Saturation field of competing exchange on a modulated checkerboard lattice, J = (1, 0.5, 0.5, −1)

Spins 1/2 sit on an infinite checkerboard lattice with a periodic pattern of couplings. Its 2D cell has two sites (A1, A2), and A1(0,1) is A1 shifted by (0,1) cells. Each cell's six bonds form four symmetry classes:
class 1, J₁ = 1: A1–A2 (making dimers)
class 2, J₂ = 0.5: A1–A1(0,1), A2–A2(1,0) (making chains)
class 3, J₃ = 0.5: A1–A2(−1,0), A1–A2(0,−1) (making chains)
class 4, J₄ = −1: A1–A2(−1,−1) (making dimers)
H = Σ J Sᵢ·Sⱼ − h Σ Sᶻᵢ counts each bond once, with ħ = 1. Bound h*, the least h at which the fully polarized state is a ground state.

Bounds are rounded outwards (lower ones down, upper ones up), and a tiny safety margin can shift even round values. Gaps come from the printed bounds.

Let p₁, p₂, p₃, p₄ average the singlet projector Π = 1/4 − S·S by class, and n average ν = 1/2 − Sᶻ. A cell's energy exceeds the polarized state's by −p₁ − p₂ − p₃ + p₄ + 2hn. Since 0 ≤ Πᵢⱼ ≤ νᵢ + νⱼ, and the antiferromagnetic couplings sum to 3 at A1, h* ≤ 3.

Give a magnon, or one flipped spin, the amplitudes u = 5, −3 on A1, A2, changing sign with each step along the second axis. A bond's Π is then (Δu)²/2, and by class Σ(Δu)² is 64, 100, 2² + 8² = 68 and 4. So h* ≥ (64 + 0.5 × 100 + 0.5 × 68 − 4)/(2 × 34) = 36/17 > 2.117.

This optimized state lies below the polarized one for h under its entry, by interval arithmetic.
state | h* ≥
one magnon, with Bloch phases (120°, 120°) per cell | 2.249
A search for compact bound states of two, three or four magnons found none that beats one magnon.

Spread the coefficients of −p₁ − p₂ − p₃ + p₄ + 2hn over a cluster to make an operator W, perhaps with added terms whose weights cancel over equivalent places. If W ≥ 0, then summing its symmetry copies shows that no state lies below the polarized one, so h* ≤ h. Here is one of 12 clusters tried with tuned weights, the best trade-off of bound and simplicity in its size range:
I, a triangle with one of its ten neighbours: A1, A2, A2(−1,0), A1(1,1)
The table has the best h at which a search by Newton's method certified each, to 0.001, with the number of free weights in brackets.
cluster | sites | equal weights | tuned weights | added pair terms | added three-site terms | gap relative to 2.249 | seconds
I | 4 | 3.001 | 2.251 (3) | none free | none free | 0.089% | 0.2

At h = 2.26, number the sites of I from 1 to 4 and share out these weights evenly:
Π, class 1, total −1: −1 over 1–2
Π, class 2, total −1: −1 over 2–3
Π, class 3, total −1: −1 over 1–3
Π, class 4, total 1: 1 over 2–4
ν, total 4.52: 1.5 over 1; 1.5 over 2; 1.51 over 3; 0.01 over 4
With 1 to 4 flipped spins, W's lowest levels are 0.0027, 0.12, 1.5, 4.5. Interval Cholesky factorization proves W ≥ 0.0027 outside the polarized state, where it vanishes, so h* ≤ 2.26. The table's 2.251 comes from a separate certificate at that h, with the weights tuned to seven decimals.

The best upper bound is the table's entry for I with tuned weights, whose certificate isn't printed. So 2.249 ≤ h* ≤ 2.251. The two sides are only 0.002 apart.